One electron on the bare nuclei of C₃H₈OSi (SMILES CC([SiH3])C=O)

The 13 nuclei of C₃H₈OSi are fixed by this idealized Z-matrix, in bohr and degrees:
C1
C2 C1 2.9
Si3 C2 3.55 C1 114
C4 C2 2.85 C1 111 Si3 125
O5 C4 2.3 C2 124 C1 −10
H6 C1 2.05 C2 112 Si3 −60
H7 C1 2.05 C2 111 Si3 180
H8 C1 2.05 C2 111 Si3 60
H9 C2 2.05 C1 107 H6 180
H10 Si3 2.8 C2 110 C1 −60
H11 Si3 2.8 C2 111 C1 60
H12 Si3 2.8 C2 109 C1 180
H13 C4 2.1 C2 116 C1 170
One nonrelativistic electron in ℝ³ has H = −½Δ − Σ Zᵢ/rᵢ in atomic units. We enclose the deepest levels of this ion, C₃H₈OSi⁴⁷⁺.

Bounds are rounded outwards (lower ones down, upper ones up). Percentages come from the printed numbers.

Near a nucleus Z, the other 12 attract by Φ + U₁ + U₂ + …, where the multipole Uₗ has the angular mean square (Mₗrˡ)²/(2l+1), so M₁ is the field. Its 1s level should be near e = −Z²/2 − Φ. Distances are shown rounded, but all sums use them unrounded.
Si3: Φ = 6/5.42 + 6/3.55 + 6/5.26 + 8/7.02 + 1/5.84 + 1/7.24 + 1/5.81 + 1/4.63 + 3×1/2.8 + 1/5.82 ≈ 7.018, so e ≈ −105.018. The fields, 0.48 from C2, 0.22 from C4, 0.20 from C1, 0.16 from O5 and 8 more, combine to M₁ = 0.983; M₂ = 0.170 and M₃ = 0.071.
O5: Φ = 6/5.25 + 6/4.55 + 14/7.02 + 6/2.3 + 1/5.23 + 1/5.17 + 1/7.28 + 1/5.83 + 1/9.37 + 1/7.27 + 1/7.995 + 1/3.81 ≈ 8.389, so e ≈ −40.389. The fields, 1.1 from C4, 0.29 from C2, 0.28 from Si3, 0.22 from C1 and 8 more, combine to M₁ = 1.93; M₂ = 0.566 and M₃ = 0.218.

Cutting space into disjoint balls and their exterior, with Neumann conditions, lowers every level. For a nucleus alone in a ball of radius d, the slopes of hydrogen's regular s and p solutions at Zd give floors, in units of Z²: Si (d = 1) has its first two levels above −0.501×196 and −0.127×196; O (d = 1) has its first two levels above −0.501×64 and −0.159×64; C (d = 0.7) has no level under −0.522×36; H (d = 0.6) has no level under −2.557. In Si3's ball the others attract by at most Σ Z/(distance − 1) ≈ 6/4.42 + 6/2.55 + 6/4.26 + 8/6.02 + 1/4.84 + 1/6.24 + 1/4.81 + 1/3.63 + 3×1/1.8 + 1/4.82, which rounds up to 9.2. The exterior's potential is harmonic, so it is lowest on some ball's surface. For each ball, here are that attraction, the floors under its first two levels, and the floor under the potential on its surface.
ball | others | first | second | surface
C1 | 12.2 | −31.0 | – | −20.8
C2 | 15.1 | −33.9 | – | −23.7
Si3 | 9.2 | −107.4 | −34.1 | −23.2
C4 | 14.5 | −33.3 | – | −23.1
O5 | 11.7 | −43.8 | −21.9 | −19.7
H9 (the worst H) | 14.2 | −16.8 | – | −15.9
So at most 2 levels lie under ρ = −34.1, set by Si3's second level, and the ground energy is at least −107.4, against −1152 for the united atom. The balls tried give no ρ a full hartree above the 1s levels of C, so those aren't enclosed.

With that count, Temple's lower bound lies about σ²/(−34.1 − e) under the energy of a trial function with variance σ². A plain 1s has σ² ≈ M₁²/Z² + 9M₂²/2Z⁴ + 45M₃²/Z⁶. The factor 1 + Σ Uₗ(1/(lZ²) + r/((l+1)Z)), over l ≤ L, cancels those multipoles and gains about 9M₁²/4Z⁴ + 15M₂²/2Z⁶ + 525M₃²/8Z⁸.
Si3: σ² ≈ 0.983²/196 + 0.170²/8537 + 0.071²/167323 ≈ 0.0049, and with every remainder bounded it is at most 0.0050, costing 0.0050/70.9 = 7.1×10⁻⁵. Polarizing gains 5.7×10⁻⁵ + 2.9×10⁻⁸ + 2.2×10⁻¹⁰, and leaves σ² ≤ 3.8×10⁻⁶, 5.6×10⁻⁸, 2.4×10⁻⁸ for L = 1, 2, 3.
O5: σ² ≈ 1.93²/64 + 0.566²/910 + 0.218²/5825 ≈ 0.059, and with every remainder bounded it is at most 0.059, costing 0.059/6.29 = 0.0094. Polarizing gains 0.0020 + 9.2×10⁻⁶ + 1.9×10⁻⁷, and leaves σ² ≤ 0.00053, 4.7×10⁻⁵, 3.5×10⁻⁵ for L = 1, 2, 3.

Lehmann's method treats the 2 functions together: if (H−λ)(H−ρ) is negative on the span of m of them, m levels lie between λ and ρ. Terms between sites are bounded by Cauchy–Schwarz. This and Ritz's upper bounds take 0.2 s of interval arithmetic. The table has each level's enclosure without polarization, its widths before rounding as L grows, and the best enclosure.
level | near | L=0 | widths at L=1, 2, 3 | best | width/Φ
1 | Si3 | [−105.018538, −105.018467] | 5×10⁻⁸, 8×10⁻¹⁰, 3×10⁻¹⁰ | [−105.018523822, −105.018523821] | 1×10⁻⁸%
2 | O5 | [−40.3981, −40.3887] | 8×10⁻⁵, 7×10⁻⁶, 5×10⁻⁶ | [−40.390793, −40.390787] | 7×10⁻⁵%

To more digits O5's e is in [−40.3887214, −40.3887213], so level 2 lies between 0.00206 and 0.00208 below it. The balls' −107.4 was 2.3% too low.